A renormalized lower bound for a spin-½ chain with XIZ, ZIX, XYY and YYX terms

Each site n ∈ ℤ has a spin ½, with Pauli matrices Xₙ, Yₙ, Zₙ, and

H = Σₙ [XₙZₙ₊₂ + ZₙXₙ₊₂ + XₙYₙ₊₁Yₙ₊₂ + YₙYₙ₊₁Xₙ₊₂].

Bound the ground-state energy per site, e, by consistent marginals that a matrix-product tensor compresses.

Bounds are rounded outwards (lower ones down, upper ones up). Gaps come from the printed numbers.

Take the matrix-product state with A(↑) = [[5, 1], [−1, 1]] and A(↓) = [[−2, 2], [−2, −3]]. On the entries 11, 12, 22 of a symmetric M, its transfer map M → ΣAMAᵀ is [[29, 2, 5], [−1, 6, −5], [5, 10, 10]], with leading eigenvalue 29.87. Contracting with the left and right fixed points [[0.827, 0.071], [0.071, 0.173]] and [[0.827, −0.071], [−0.071, 0.173]] (shown rounded) gives ⟨XₙZₙ₊₂⟩ = −0.4084, ⟨ZₙXₙ₊₂⟩ = −0.4084, ⟨XₙYₙ₊₁Yₙ₊₂⟩ = −0.2757 and ⟨YₙYₙ₊₁Xₙ₊₂⟩ = −0.2757, so e ≤ −1.368. Bond dimension χ = 48 gives e ≤ −1.562. The best product state found has −1.076, which puts the correlation energy at about 0.486. Gaps to −1.562, in brackets below, are fractions of that.

Minimizing the energy over density matrices of a window whose left and right marginals agree gives e ≥ −2.829 on 3 sites (261%), −2.327 on 4 (157%), −1.714 on 5 (31%), −1.670 on 6 (22%) and −1.670 on 7 (22%), the last in 2 s.

Beyond six sites, keep only ω = (1⊗W⊗1)ρ(1⊗W⊗1)ᵀ, of side 4χ², where W sends the inner spins to the product of their matrices: ↑↑ → [[24, 6], [−6, 0]], ↑↓ → [[−12, 7], [0, −5]], ↓↑ → [[−12, 0], [−7, −5]], ↓↓ → [[0, −10], [10, 5]], and so on. If R and L multiply in one more spin's matrix on the right and on the left, the next length's ω′ ⪰ 0 has tr_right ω′ = (1⊗R)ω(1⊗R)ᵀ and tr_left ω′ = (L⊗1)ω(L⊗1)ᵀ. The true state meets all these conditions whatever the tensor, so each entry below is a lower bound on e. A column ends when it stalls, closes the gap or grows costly.

sites | side of ρ | the tensor above | a χ = 3 tensor with energy −1.533 | a χ = 4 tensor with energy −1.543
8 | 256 | −1.668 (22%), 0.2 s | −1.656 (19%), 0.7 s | −1.656 (19%), 4 s
12 | 4096 | −1.667 (22%), 0.3 s | −1.646 (17%), 1 s | −1.619 (12%), 11 s
16 | 65536 | not run | −1.645 (17%), 3 s | −1.617 (11%), 24 s
24 | 2²⁴ | not run | not run | −1.617 (11%), 48 s

Compression leaves a gap of 0.055 at best in this table, 2.0 times smaller than the 0.108 of seven full sites. A random χ = 2 tensor gives −1.663 (21%) on 12 sites, which beats the tensor above there. Altogether −1.617 ≤ e ≤ −1.562. The lower bound comes from the table's entry for 24 sites and χ = 4, and the upper from the state with χ = 48, by separate certificates that are not printed.

uncertified mean | optimum on 24 sites, χ = 4 | a trial state of large χ
XₙZₙ₊₂ | −0.5265 | −0.4942
ZₙXₙ₊₂ | −0.5265 | −0.4942
XₙYₙ₊₁Yₙ₊₂ | −0.2817 | −0.2873
YₙYₙ₊₁Xₙ₊₂ | −0.2817 | −0.2873